Bound states of a network with eight attractive vertices and two leads

The wires are AB, BC, BD, CE, FI, GH, IJ, IK of length 1; CF, DH, EG, FG, JL of length 2. Half-infinite leads start at A and H. A continuous ψ has the energy ∫ψ′² + Σαψ(vertex)², with α = −2 at A, D, K and L; α = −1 at B, C, E and J; α = 0 at F, G, H and I. Count the levels λ = −κ² below the continuum, and bound them.

Bounds on λ and κ are rounded outwards (lower ones down, upper ones up), and for the supersolution κ coth κℓ is rounded down and κ/sinh κℓ up. Percentages and factors come from the printed bounds, and are rounded up.

For given vertex values, named after the vertices, the least energy is approached with ψ linear on the wires and nearly constant on the leads:

−A² + 2B² + 3C²/2 − D²/2 + E²/2 + 2F² + 2G² + 3H²/2 + 3I² + J²/2 − K² − 3L²/2 − 2AB − 2BC − 2BD − 2CE − CF − DH − EG − FG − 2FI − 2GH − 2IJ − 2IK − JL
= −(A + B)² − (K + I)² − (3/2)(L + J/3)² + (2/3)(J − 3I/2)² + (5/2)(I − 2F/5)² + 3(B − C/3 − D/3)² − (5/6)(D + 2C/5 + 3H/5)² + (1/2)(E − 2C − G)² + (8/5)(F − 5C/16 − 5G/16)² − (137/160)(C + 185G/137 − 32H/137)² + (398/137)(G − 87H/199)² + (257/199)H².

With five negative squares, there are exactly five negative levels.

Cutting every wire at its midpoint lowers all levels, and forcing ψ = 0 at a vertex's neighbours raises the lowest. Either way, each attractive vertex is left at the centre of a star, whose κ solves one equation.

vertex | cut star | pinned star
A | κ[1 + tanh(κ/2)] = 2, κ ≤ 1.279 | κ[1 + coth(κ)] = 2, κ ≥ 0.796
B | κ[3 tanh(κ/2)] = 1, κ ≤ 0.84 | unbound: Σ1/ℓ = 3 ≥ 1
C | κ[2 tanh(κ/2) + tanh(κ)] = 1, κ ≤ 0.745 | unbound: Σ1/ℓ = 5/2 ≥ 1
D | κ[tanh(κ/2) + tanh(κ)] = 2, κ ≤ 1.362 | κ[coth(κ) + coth(2κ)] = 2, κ ≥ 0.742
E, J | κ[tanh(κ/2) + tanh(κ)] = 1, κ ≤ 0.888 | unbound: Σ1/ℓ = 3/2 ≥ 1
K | κ[tanh(κ/2)] = 2, κ ≤ 2.4 | κ[coth(κ)] = 2, κ ≥ 1.91
L | κ[tanh(κ)] = 2, κ ≤ 2.066 | κ[coth(2κ)] = 2, κ ≥ 1.99

So −5.76 ≤ λ₁ ≤ −3.96.

For given vertex values, the least energy plus κ²∫ψ² is a quadratic form. Its matrix Q has the diagonal α + κ×(leads) + Σκ coth κℓ and the off-diagonals −κ/sinh κℓ. At κ = 2.01, (κ coth κℓ, κ/sinh κℓ) is (2.083, 0.549) for ℓ = 1; (2.011, 0.073) for ℓ = 2. Rounded down and applied to (1, 1, 1, 1, 1, 1, 1, 1, 1, 1, 7, 20), Q gives

A: 2.093×1 − 0.549×1 = 1.544
B: 5.249×1 − 0.549×(1 + 1 + 1) = 3.602
C: 5.177×1 − 0.549×(1 + 1) − 0.073×1 = 4.006
D: 2.094×1 − 0.549×1 − 0.073×1 = 1.472
E: 3.094×1 − 0.549×1 − 0.073×1 = 2.472
F: 6.105×1 − 0.073×(1 + 1) − 0.549×1 = 5.41
G: 6.105×1 − 0.073×(1 + 1) − 0.549×1 = 5.41
H: 6.104×1 − 0.073×1 − 0.549×1 = 5.482
I: 6.249×1 − 0.549×(1 + 1 + 7) = 1.308
J: 3.094×1 − 0.549×1 − 0.073×20 = 1.085
K: 0.083×7 − 0.549×1 = 0.032
L: 0.011×20 − 0.073×1 = 0.147

Such a positive vector with no negative row (a supersolution) makes Q positive semidefinite, so λ₁ ≥ −4.0401. In general Q has one negative pivot for each level below −κ². Take the pivots from A to L.

At κ = 2.001 they are 2.08, 5.08, 5.09, 2.02, 3.02, 6.08, 6.08, 6.03, 6.18, 3.03, 0.026, 0.00051, and at 2 the negative one is L's −0.00049, so −4.0041 ≤ λ₁ ≤ −4.0000.
At κ = 1.975 they are 2.03, 5.00, 5.02, 1.97, 2.97, 6.00, 6.00, 5.95, 6.11, 2.98, 0.00052, −0.029, and at 1.974 the negative ones are K's −0.00045 and L's −0.023, so −3.9007 ≤ λ₂ ≤ −3.8966.
At κ = 1.1 they are 0.474, 1.69, 2.47, 0.036, 0.728, 3.49, 3.51, 0.227, 3.81, 1.32, −0.828, −0.917, and at 1.099 the negative ones are H's −0.76, K's −0.82 and L's −0.92, so −1.2100 ≤ λ₃ ≤ −1.2078.
At κ = 0.789 they are −0.012, 72.8, 2.25, 0.047, 0.695, 2.84, 2.69, 0.085, 3.27, 0.809, −1.13, −1.27, and at 0.788 the negative ones are A's −0.013, H's −0.072, K's −1.1 and L's −1.3, so −0.6226 ≤ λ₄ ≤ −0.6209.
At κ = 0.466 they are −0.463, 4.23, 1.56, −0.543, 0.146, 1.79, 0.263, 1.52, 0.416, −1.53, 0.108, −4.97, and at 0.465 the negative ones are A's −0.46, D's −0.54, I's −0.17, K's −0.30 and L's −0.91, so −0.21716 ≤ λ₅ ≤ −0.21622.

Against those upper bounds, κ² of the deepest cut stars overstates the binding energies by at most 44%, 9.6%, 54%, a factor of 2.7 and a factor of 3.7, and the supersolution, with κ set just above the numerical ground state's, overstates the first by at most 1.1%.